Diffusion coefficient of an exclusion process with neighbour-dependent hopping

Each site of an infinite chain is empty (0) or holds a particle (1). Strings of adjacent sites change at these rates:
0100 ⇌ 0010: 10 both ways
0101 ⇌ 0011: 1 both ways
1100 ⇌ 1010: 1 both ways
1101 ⇌ 1011: 1 both ways
In equilibrium the sites are independent, and 0, 1 have probabilities 1/4, 3/4. Particles are conserved, so there is no gap: if nothing else is conserved, hydrodynamics predicts that a wave of small wave number k relaxes at the rate Dk². Bound the Green–Kubo coefficient D.

Bounds are rounded outwards (lower ones down, upper ones up). Percentages come from the printed bounds, and the one after “at least” is rounded down.

The density is 3/4, and the particle number's variance per site is χ = 3/16. By the Varadhan–Spohn formula, Dχ is the infimum of ΣPc(d + δG)². The sum is over the forward moves, of probability P, rate c and particle displacement d, and δG is the change in any weighted count G of local patterns. G = 0 gives Dχ ≤ (3/256)(10) + (9/256) + (9/256) + (27/256) = 75/256, so D ≤ 25/16.

Upper bounds. Let N count a pattern, with * for any site. Scaling one count optimally removes b²/A, where b = ΣPc·d·δG and A = ΣPc·δG². For G = N(1*11) − N(11*1), the flux Pc, in units of 1/65536, splits by (d, δG) as (1, −1): 1890, (1, 0): 10101, (1, 1): 4752, (1, 2): 2457. The distinct gains from a pattern of up to 4 sites that contains no 0, alone or less its mirror image:
G | b | A | D ≤
N(1*11) | 243/4096 | 513/4096 | 1.413
N(1*11) − N(11*1) | 243/2048 | 0.2513 | 1.264

Lower bounds. Take other reversible rates a, of either sign, on the same moves, such that forward minus backward rates in a window equal h(window less its last site) − h(window less its first). Then ΣPa·δG = 0 for every G, and Cauchy–Schwarz gives Dχ ≥ (ΣPad)²/Σ(Pa²/c).
With each rule padded to 4 sites, take a = 4 for 0100→0010, 3 for 0101→0011, 3 for 1100→1010, 2 for 1101→1011. Then h = 4[*1*] − [*11] + [1*1] − [11*], where brackets test a pattern. So Dχ ≥ (15/32)²/(687/640), and D ≥ 250/229.
With each rule padded to 6 sites, take a = 21 for 001000→000100, 17 for 001001→000101, 17 for 101000→100100, 13 for 101001→100101, 10 for 001010→000110, 11 for 001011→000111, 6 for 101010→100110, 7 for 101011→100111, 10 for 011000→010100, 6 for 011001→010101, 11 for 111000→110100, 7 for 111001→110101, 4 for 011010→010110, 5 for 011011→010111, 5 for 111010→110110, 6 for 111011→110111. Then h = 21[**1**] − 4[**1*1] − 11[**11*] + 5[**111] + 4[*1**1] + 7[*1*1*] − 5[*1*11] − 11[*11**] + 5[*111*] + 4[1**1*] − 4[1*1**] − 5[11*1*] + 5[111**]. So Dχ ≥ (333/256)²/(7.948), and D ≥ 1.135.

Optimizing over all patterns, or all such rates, within a window:
sites | independent choices of a | D ≥ | D ≤ | seconds
2 | – | – | 1.563 | <0.01
3 | – | – | 1.563 | <0.01
4 | 2 | 1.092 | 1.264 | <0.01
5 | – | – | 1.234 | 0.01
6 | 4 | 1.135 | 1.215 | 0.03
7 | – | – | 1.210 | 0.09
8 | 10 | 1.184 | 1.207 | 0.7
10 | 32 | 1.194 | – | 1

So 1.194 ≤ D ≤ 1.207, a width of 1.1% of the upper bound. The uncorrelated estimate G = 0 is too high by at least 29%. With the same rates at other densities (a on 8 sites, G on 7):
density | bound from G = 0 | D ≥ | D ≤
1/4 | 6.063 | 5.190 | 5.434
1/2 | 3.250 | 2.213 | 2.387
9/10 | 1.090 | 1.021 | 1.024
27/28 | 1.012 | 1.002 | 1.003